One electron on the bare nuclei of C₄H₇NO (SMILES CC(C)N=C=O)

The 13 nuclei of C₄H₇NO are fixed by this idealized Z-matrix, in bohr and degrees:
C1
C2 C1 2.9
C3 C2 2.9 C1 110.5
N4 C2 2.8 C1 108.5 C3 −119
C5 N4 2.2 C2 114.5 C1 −120
O6 C5 2.2 N4 180
H7 C1 2.05 C2 111.5 C3 60
H8 C1 2.05 C2 111 C3 −60
H9 C1 2.05 C2 110.5 C3 180
H10 C2 2.1 C1 108.5 H7 179
H11 C3 2.05 C2 111.5 C1 −60
H12 C3 2.05 C2 111 C1 60
H13 C3 2.05 C2 110.5 C1 180
One nonrelativistic electron in ℝ³ has H = −½Δ − Σ Zᵢ/rᵢ in atomic units. We enclose the deepest levels of this ion, C₄H₇NO⁴⁵⁺.

Bounds are rounded outwards (lower ones down, upper ones up). Percentages come from the printed numbers.

Near a nucleus Z, the other 12 attract by Φ + U₁ + U₂ + …, where the multipole Uₗ has the angular mean square (Mₗrˡ)²/(2l+1), so M₁ is the field. Its 1s level should be near e = −Z²/2 − Φ. Distances are shown rounded, but all sums use them unrounded.
C1: Φ = 6/2.9 + 6/4.77 + 7/4.63 + 6/6.21 + 8/8.08 + 3×1/2.05 + 1/4.08 + 1/5.26 + 1/5.24 + 1/6.55 ≈ 9.039, so e ≈ −27.039. The fields, 0.71 from C2, 0.33 from N4, 0.26 from C3, 0.24 from H7 and 8 more, combine to M₁ = 1.30; M₂ = 0.243 and M₃ = 0.193.
C2: Φ = 2×6/2.9 + 7/2.8 + 6/4.22 + 8/6.12 + 2×1/4.12 + 2×1/4.11 + 2×1/4.10 + 1/2.1 ≈ 11.305, so e ≈ −29.305. The fields, 0.89 from N4, 0.71 from C1, 0.71 from C3, 0.34 from C5 and 8 more, combine to M₁ = 0.777; M₂ = 0.255 and M₃ = 0.267.
C3: Φ = 6/4.77 + 6/2.9 + 7/4.63 + 6/6.21 + 8/8.08 + 1/5.26 + 1/5.24 + 1/6.55 + 1/4.09 + 3×1/2.05 ≈ 9.037, so e ≈ −27.037. The fields, 0.71 from C2, 0.33 from N4, 0.26 from C1, 0.24 from H11 and 8 more, combine to M₁ = 1.30; M₂ = 0.243 and M₃ = 0.193.
N4: Φ = 2×6/4.63 + 6/2.8 + 6/2.2 + 8/4.4 + 4×1/5.11 + 2×1/6.43 + 1/4.08 ≈ 10.620, so e ≈ −35.120. The fields, 1.2 from C5, 0.77 from C2, 0.41 from O6, 0.28 from C1 and 8 more, combine to M₁ = 1.49; M₂ = 0.686 and M₃ = 0.342.
C5: Φ = 2×6/6.21 + 6/4.22 + 7/2.2 + 8/2.2 + 2×1/7.05 + 2×1/7.91 + 2×1/6.18 + 1/4.50 ≈ 11.256, so e ≈ −29.256. The fields, 1.7 from O6, 1.4 from N4, 0.34 from C2, 0.16 from C1 and 8 more, combine to M₁ = 0.612; M₂ = 1.48 and M₃ = 0.049.
O6: Φ = 2×6/8.08 + 6/6.12 + 7/4.4 + 6/2.2 + 2×1/9.11 + 2×1/9.66 + 2×1/7.74 + 1/5.79 ≈ 7.641, so e ≈ −39.641. The fields, 1.2 from C5, 0.36 from N4, 0.16 from C2, 0.092 from C3 and 8 more, combine to M₁ = 2.01; M₂ = 0.688 and M₃ = 0.278.

Cutting space into disjoint balls and their exterior, with Neumann conditions, lowers every level. For a nucleus alone in a ball of radius d, the slopes of hydrogen's regular s and p solutions at Zd give floors, in units of Z²: O (d = 1) has its first two levels above −0.501×64 and −0.159×64; N (d = 0.8) has its first two levels above −0.503×49 and −0.181×49; C (d = 0.8) has its first two levels above −0.509×36 and −0.193×36; H (d = 0.6) has no level under −2.557. In C5's ball the others attract by at most Σ Z/(distance − 0.8) ≈ 2×6/5.41 + 6/3.42 + 7/1.4 + 8/1.4 + 2×1/6.25 + 2×1/7.11 + 2×1/5.38 + 1/3.70, which rounds up to 16.0. The exterior's potential is harmonic, so it is lowest on some ball's surface. For each ball, here are that attraction, the floors under its first two levels, and the floor under the potential on its surface.
ball | others | first | second | surface
C1, C3 | 11.8 | −30.2 | −18.8 | −19.3
C2 | 15.1 | −33.5 | −22.1 | −22.6
N4 | 14.3 | −39.0 | −23.2 | −23.1
C5 | 16.0 | −34.4 | −23.0 | −23.5
O6 | 11.0 | −43.1 | −21.2 | −19.0
H10 (the worst H) | 13.9 | −16.5 | – | −15.6
So at most 6 levels lie under ρ = −23.5, set by C5's surface, and the ground energy is at least −43.1, against −1058 for the united atom.

With that count, Temple's lower bound lies about σ²/(−23.5 − e) under the energy of a trial function with variance σ². A plain 1s has σ² ≈ M₁²/Z² + 9M₂²/2Z⁴ + 45M₃²/Z⁶. The factor 1 + Σ Uₗ(1/(lZ²) + r/((l+1)Z)), over l ≤ L, cancels those multipoles and gains about 9M₁²/4Z⁴ + 15M₂²/2Z⁶ + 525M₃²/8Z⁸.
C1: σ² ≈ 1.30²/36 + 0.243²/288 + 0.193²/1037 ≈ 0.047, and with every remainder bounded it is at most 0.048, costing 0.048/3.54 = 0.014. Polarizing gains 0.0029 + 9.5×10⁻⁶ + 1.5×10⁻⁶, and leaves σ² ≤ 0.00052, 0.00014, 9.3×10⁻⁵ for L = 1, 2, 3.
C2: σ² ≈ 0.777²/36 + 0.255²/288 + 0.267²/1037 ≈ 0.017, and with every remainder bounded it is at most 0.018, costing 0.018/5.81 = 0.0031. Polarizing gains 0.0010 + 1.0×10⁻⁵ + 2.8×10⁻⁶, and leaves σ² ≤ 0.00034, 0.00010, 1.8×10⁻⁵ for L = 1, 2, 3.
C3: σ² ≈ 1.30²/36 + 0.243²/288 + 0.193²/1037 ≈ 0.047, and with every remainder bounded it is at most 0.048, costing 0.048/3.54 = 0.014. Polarizing gains 0.0029 + 9.5×10⁻⁶ + 1.5×10⁻⁶, and leaves σ² ≤ 0.00052, 0.00014, 9.3×10⁻⁵ for L = 1, 2, 3.
N4: σ² ≈ 1.49²/49 + 0.686²/534 + 0.342²/2614 ≈ 0.046, and with every remainder bounded it is at most 0.047, costing 0.047/11.6 = 0.0041. Polarizing gains 0.0021 + 3.0×10⁻⁵ + 1.3×10⁻⁶, and leaves σ² ≤ 0.00098, 0.00011, 4.1×10⁻⁵ for L = 1, 2, 3.
C5: σ² ≈ 0.612²/36 + 1.48²/288 + 0.049²/1037 ≈ 0.018, and with every remainder bounded it is at most 0.019, costing 0.019/5.76 = 0.0033. Polarizing gains 0.00065 + 0.00035 + 9.4×10⁻⁸, and leaves σ² ≤ 0.0082, 0.00017, 0.00017 for L = 1, 2, 3.
O6: σ² ≈ 2.01²/64 + 0.688²/910 + 0.278²/5825 ≈ 0.064, and with every remainder bounded it is at most 0.064, costing 0.064/16.1 = 0.0040. Polarizing gains 0.0022 + 1.4×10⁻⁵ + 3.0×10⁻⁷, and leaves σ² ≤ 0.00077, 6.2×10⁻⁵, 4.2×10⁻⁵ for L = 1, 2, 3.

Lehmann's method treats the 6 functions together: if (H−λ)(H−ρ) is negative on the span of m of them, m levels lie between λ and ρ. Terms between sites are bounded by Cauchy–Schwarz. This and Ritz's upper bounds take 0.9 s of interval arithmetic. The table has each level's enclosure without polarization, its widths before rounding as L grows, and the best enclosure.
level | near | L=0 | widths at L=1, 2, 3 | best | width/Φ
1 | O6 | [−39.6452, −39.6411] | 5×10⁻⁵, 4×10⁻⁶, 2×10⁻⁶ | [−39.643401, −39.643398] | 4×10⁻⁵%
2 | N4 | [−35.1238, −35.1197] | 8×10⁻⁵, 8×10⁻⁶, 3×10⁻⁶ | [−35.121824, −35.121820] | 4×10⁻⁵%
3 | C2 | [−29.3082, −29.3051] | 6×10⁻⁵, 2×10⁻⁵, 3×10⁻⁶ | [−29.306262, −29.306258] | 4×10⁻⁵%
4 | C5 | [−29.2594, −29.2561] | 0.001, 4×10⁻⁵, 4×10⁻⁵ | [−29.25718, −29.25713] | 0.0004%
5 | C1 | [−27.053, −27.039] | 0.0001, 4×10⁻⁵, 2×10⁻⁵ | [−27.04209, −27.04206] | 0.0003%
6 | C3 | [−27.051, −27.037] | 0.0001, 4×10⁻⁵, 2×10⁻⁵ | [−27.04047, −27.04044] | 0.0003%

Only the rounding of the Z-matrix makes Φ differ within {C1, C3}, which symmetry would make equivalent. The C levels spread over at least 2.26, from C2 up to C3. To more digits C1's e is in [−27.0391055, −27.0391054], so level 5 lies between 0.00295 and 0.00299 below it. The balls' −43.1 was 8.7% too low.